Certifying the spin gap of a C₁₀H₁₀ non-Kekulé diradical with one hexagon in the Pariser–Parr–Pople model

The molecule is C₁₀H₁₀, with the SMILES [CH2]C=Cc1cccc([CH2])c1. Its 10 carbons, numbered in that order, have one π orbital each, and the 10 bonds are 1–2–…–9, 4–10 and 8–10. The Hamiltonian is H = −t Σ hᵢⱼ + U Σ nᵢ↑nᵢ↓ + Σ Vᵢⱼ(nᵢ − 1)(nⱼ − 1), where hᵢⱼ = Σσ (c†ᵢσ cⱼσ + h.c.) hops along a bond. Here t = 2.4 eV and U = 11.26 eV. The geometry is idealized as flat, with bonds of 1.4 Å, regular rings, radial bonds from the rings and 120° angles in the chains; 1–2–3–4 and 2–3–4–10 are trans. The last sum has each pair of atoms once. At r Å apart, Vᵢⱼ is Ohno's form U/√(1 + (Ur/14.4)²) rounded to 0.01 eV, which at the shortest distances gives 7.59 eV at 1.40 Å, 5.25 eV at 2.425 Å and 4.68 eV at 2.80 Å.

For 10 π electrons in this finite lattice model, E(S) is the lowest energy with total spin S. Which spin lies lowest, and by how much?

Bounds are rounded outwards (lower ones down, upper ones up). Gaps and ratios come from the rounded numbers.

The Hückel levels are ±5.301, ±3.909, ±2.908, ±2.400 and 0 (twice) eV, so 10 free electrons leave an open shell, with two in the two orbitals at 0 eV. That level is spanned by |1⟩ − |3⟩ + |5⟩ − |7⟩ + |9⟩ and 2|1⟩ − 2|3⟩ + |5⟩ − |7⟩ + |10⟩. Atoms 1, 3, 5, 7, 9 and 10 form one sublattice, against four in the other, so Ovchinnikov's rule suggests S = 1. The table has the first four of the six possible spins.

S | multiplets | free electrons | E(S) ≤ (Lanczos vector)
0 | 19,404 | −29.04 | −20.648
1 | 29,700 | −29.04 | −20.883
2 | 12,375 | −24.24 | −17.112
3 | 1,925 | −18.42 | −12.730

The trial states suggest Δ = E(0) − E(1) ≈ 0.235 eV, but a positive lower bound on Δ needs a lower bound on E(0) above −20.883 eV. We minimize ⟨H⟩ over moments for which ⟨A†B⟩ is a positive semidefinite matrix, and verify the dual solution in interval arithmetic. The sector enters as ⟨A†Z⟩ = 0 for Z = Σnᵢ − 10 and the total Sᶻ − S and S⁺, which annihilate a multiplet's top state. Moments are averaged over particle–hole conjugation. Rung 0 draws A and B from 1, cᵢσ, nᵢ, nᵢ↑nᵢ↓, cᵢ↑cᵢ↓ and the spins Sᵢ, and each later rung adds a family, all together with adjoints, spin-rotated images and i ↔ j.

rung | added | moments | seconds | E(0) ≥ | E(1) ≥ | Δ ≥ | Δ ≤
0 | – | 214 and 380 | 0.2 | −29.037 | −29.037 | −8.154 | 8.389
1 | nᵢ↓cᵢ↑ on the 10 atoms | 280 and 515 | 0.3 | −25.042 | −24.407 | −4.159 | 3.759
2 | c†ᵢσ cⱼσ′ and cᵢσ cⱼσ′ on the 10 bonds | 594 and 1260 | 2.2 | −22.403 | −21.845 | −1.520 | 1.197
3 | Sᶻᵢcⱼ↑ + S⁻ᵢcⱼ↓ on the 10 bonds | 820 and 1712 | 4.8 | −21.765 | −21.648 | −0.882 | 1.000
4 | nᵢcⱼ↑ on the 10 bonds | 1178 and 2440 | 14 | −21.478 | −21.386 | −0.595 | 0.738
5 | c†ⱼ↓cᵢ↑cᵢ↓ on the 10 bonds | 1668 and 3432 | 27 | −21.407 | −21.305 | −0.524 | 0.657

No rung proves Δ > 0: the last leaves 0.759 eV between the bounds on E(0), which is 3.2 times the expected gap. The differences of each rung's two lower bounds, −0.635, −0.558, −0.117, −0.092 and −0.102 eV from rung 1 on, are only estimates, and rungs 1, 2, 3, 4 and 5 have the sign opposite to the trial states'.

Fixing Sᶻ = 0 alone could never prove this order, since the triplet has such a component too. At rung 3 the bound with no condition on the spin is −21.822 eV, against −21.765 eV for S = 0.

Some uncertified moments at rung 5, beside the trial states', are:

moment | S = 0, optimum | S = 0, trial | S = 1, optimum | S = 1, trial
⟨Sᶻ₁⟩ | 0.000 | 0.000 | 0.225 | 0.234
⟨Sᶻ₂⟩ | 0.000 | 0.000 | −0.061 | −0.075
⟨Sᶻ₃⟩ | 0.000 | 0.000 | 0.224 | 0.249
⟨Sᶻ₄⟩ | 0.000 | 0.000 | −0.044 | −0.063
⟨Sᶻ₅⟩ | 0.000 | 0.000 | 0.120 | 0.129
⟨Sᶻ₆⟩ | 0.000 | 0.000 | −0.032 | −0.052
⟨Sᶻ₇⟩ | 0.000 | 0.000 | 0.124 | 0.131
⟨Sᶻ₈⟩ | 0.000 | 0.000 | −0.051 | −0.067
⟨h₁₂⟩ | 1.417 | 1.339 | 1.431 | 1.455
⟨h₂₃⟩ | 1.148 | 1.247 | 1.135 | 1.121
⟨h₃₄⟩ | 0.957 | 0.682 | 0.934 | 0.884
⟨h₄₅⟩ | 1.076 | 1.187 | 1.080 | 1.091
⟨h₄,₁₀⟩ | 1.138 | 1.227 | 1.140 | 1.165
⟨h₅₆⟩ | 1.272 | 1.270 | 1.267 | 1.267
⟨h₆₇⟩ | 1.281 | 1.303 | 1.280 | 1.304
⟨h₇₈⟩ | 1.041 | 1.126 | 1.041 | 1.035
electrons per orbital at −2.908 | 1.932 | 1.924 | 1.923 | 1.929
electrons per orbital at −2.400 | 1.907 | 1.907 | 1.898 | 1.913
electrons per orbital at 0.000 | 1.000 | 1.000 | 1.000 | 1.000
electrons per orbital at 2.400 | 0.093 | 0.093 | 0.102 | 0.087

For the plain Hubbard model on the same graph, in units of t, the first rungs give these lower bounds on Δ.

model | E(1) ≤ | E(0) ≤ | difference | rung 1 | rung 2 | rung 3 | rung 4
Hubbard, U = 1t | −9.962 | −9.904 | 0.058 | −0.316 | −0.309 | −0.094 | −0.086
Hubbard, U = 2t | −8.176 | −8.084 | 0.092 | −0.619 | −0.584 | −0.191 | −0.177
Hubbard, U = 4t | −5.614 | −5.492 | 0.122 | −1.029 | −0.917 | −0.329 | −0.303